Weighted Anderson clusters for a spin-(1, ½) Heisenberg strip with two sites, one triangle and one square per cell

Each cell n ∈ ℤ has spins aₙ and bₙ of lengths 1 and ½ (ħ = 1), and

H = Σₙ [aₙ·bₙ + 0.5 (aₙ·aₙ₊₁ + aₙ·bₙ₊₁) + bₙ·aₙ₊₂].

Bound the ground-state energy per cell, e, by sharing each coupling among its copies in a finite cluster, equally and then optimally.

Gaps come from the printed, rounded bounds.

If the translates of K add up to H, then e is at least K's lowest level. All bounds are verified and rounded outwards. On the consecutive sites a₁, b₁, a₂, b₂, a₃ (written a₁…a₃), equal shares give

K = (1/2) (a₁·b₁ + a₂·b₂ + a₁·b₂) + (1/4) (a₁·a₂ + a₂·a₃) + b₁·a₃.

For total spin 0, with a₁ + b₁ and a₁ + b₁ + a₂ of lengths (½, ½), (3/2, ½), (½, 3/2) or (3/2, 3/2), the matrix is [[−7/6, −7√2/12, −√2/4, −√10/6], [−7√2/12, −1/2, 1/6, √5/12], [−√2/4, 1/6, −7/6, −√5/4], [−√10/6, √5/12, −√5/4, −7/6]]. The sectors of K begin at −2.18004 for total spin 0 (4 multiplets), −2.067 for 1 (9), −1.515 for 2 (8), −0.278 for 3 (4) and 1.75 for 4 (1). The lowest is a root of 16λ⁴ + 64λ³ + 70λ² + 11λ − 7. So e ≥ −2.181.

The lowest multiplet has ⟨a₁·b₁⟩ = −0.46 and ⟨a₂·b₂⟩ = 0.27; ⟨a₁·a₂⟩ = −1.17 and ⟨a₂·a₃⟩ = −1.59. To first order, moving part of a positive coupling to a copy with a higher mean raises the level. Optimizing and rounding gives

K = 0.4 a₁·b₁ + 0.6 a₂·b₂ + 0.3 a₁·a₂ + 0.2 a₂·a₃ + 0.5 a₁·b₂ + b₁·a₃.

The sectors of K begin at −2.097 for total spin 0, −2.101 for 1, −1.545 for 2, −0.166 for 3 and 1.75 for 4. So e ≥ −2.101. This cluster's −2.095 in the table below uses the shares before rounding.

Matrix-product states of bond dimension χ give e ≤ −1.519 (χ = 2), −1.747 (χ = 4), −1.782 (χ = 8), −1.790 (χ = 16) and −1.793 (χ = 32 to 48). For 8 of the 13 clusters tried, picked by their results, the table has the lower bound with equal shares, that level's total spin, and the bound with optimized shares. A gap is the distance to −1.793 as a fraction of |e| ≈ 1.793.

cluster | spins | states | equal shares | total spin | gap | optimized | gap | time
a₁…a₃ | 5 | 108 | −2.181 | 0 | 22% | −2.095 | 17% | 0.02 s
b₁…a₄ | 6 | 216 | −2.117 | ½ | 18% | −1.953 | 8.9% | 0.05 s
a₁…a₄ | 7 | 648 | −1.952 | ½ | 8.9% | −1.885 | 5.1% | 0.08 s
a₁…b₄ | 8 | 1296 | −2.009 | 0 | 12% | −1.882 | 5.0% | 0.2 s
b₁…b₅ | 9 | 2592 | −1.948 | ½ | 8.6% | −1.863 | 3.9% | 0.3 s
a₁…a₅ | 9 | 3888 | −1.903 | 1 | 6.1% | −1.834 | 2.3% | 0.4 s
b₁…a₆ | 10 | 7776 | −1.871 | 3/2 | 4.4% | −1.829 | 2.0% | 1 s
b₁…b₆ | 11 | 15552 | −1.897 | 1 | 5.8% | −1.827 | 1.9% | 2 s

So −1.827 ≤ e ≤ −1.793. The lower bound comes from the row b₁…b₆, by a separate certificate that is not printed. On b₁…b₅ optimizing gains 0.085. With the rest kept equal, reweighting aₙ·bₙ and bₙ·aₙ₊₂ alone recovers 82% of the unrounded gain; aₙ·aₙ₊₁ and aₙ·bₙ₊₁ alone, 29% (separate gains need not add up).

On b₁…b₆, the rounded shares below, listed from left to right, prove e ≥ −1.828. This cluster's −1.827 in the table above uses the shares before rounding. At the optimum, some state of the lowest level gives all copies of a term one mean. The means are uncertified.

term | copies' means at equal shares | new shares | common mean at the optimum | trial state
aₙ·bₙ | −0.73, −0.53, −0.52, −0.90, −0.98 | 0.31, 0.14, 0.35, 0.17, 0.03 | −0.692 | −0.657
aₙ·aₙ₊₁ | −1.19, −1.07, −0.93, −0.63 | 0.04, 0.15, 0.22, 0.09 | −1.083 | −1.068
aₙ·bₙ₊₁ | 0.30, 0.20, 0.35, 0.21 | 0.12, 0.19, 0.15, 0.04 | 0.313 | 0.287
bₙ·aₙ₊₂ | −0.88, −0.73, −0.82, −0.84 | 0.06, 0.52, 0.25, 0.17 | −0.749 | −0.746

Periodic rings have the uncertified energies per cell −1.8752 for 4 cells (below [−1.827, −1.793]), −1.7128 for 5 (above) and −1.8230 for 6 (inside).

With coupling J on aₙ·bₙ and bₙ·aₙ₊₂, the cluster a₁…a₃ has these rounded best shares. The upper bounds use χ ≤ 16.

J | equal-share bound | shares of aₙ·bₙ | aₙ·aₙ₊₁ | e ≥ | e ≤
0.25 | −1.451 | −0.2, 0.45 | 0.48, 0.02 | −1.266 | −0.902
0.5 | −1.692 | 0, 0.5 | 0.5, 0 | −1.5 | −1.107
1.5 | −2.893 | 0.95, 0.55 | 0.35, 0.15 | −2.807 | −2.497
2 | −3.727 | 1.45, 0.55 | 0.3, 0.2 | −3.541 | −3.210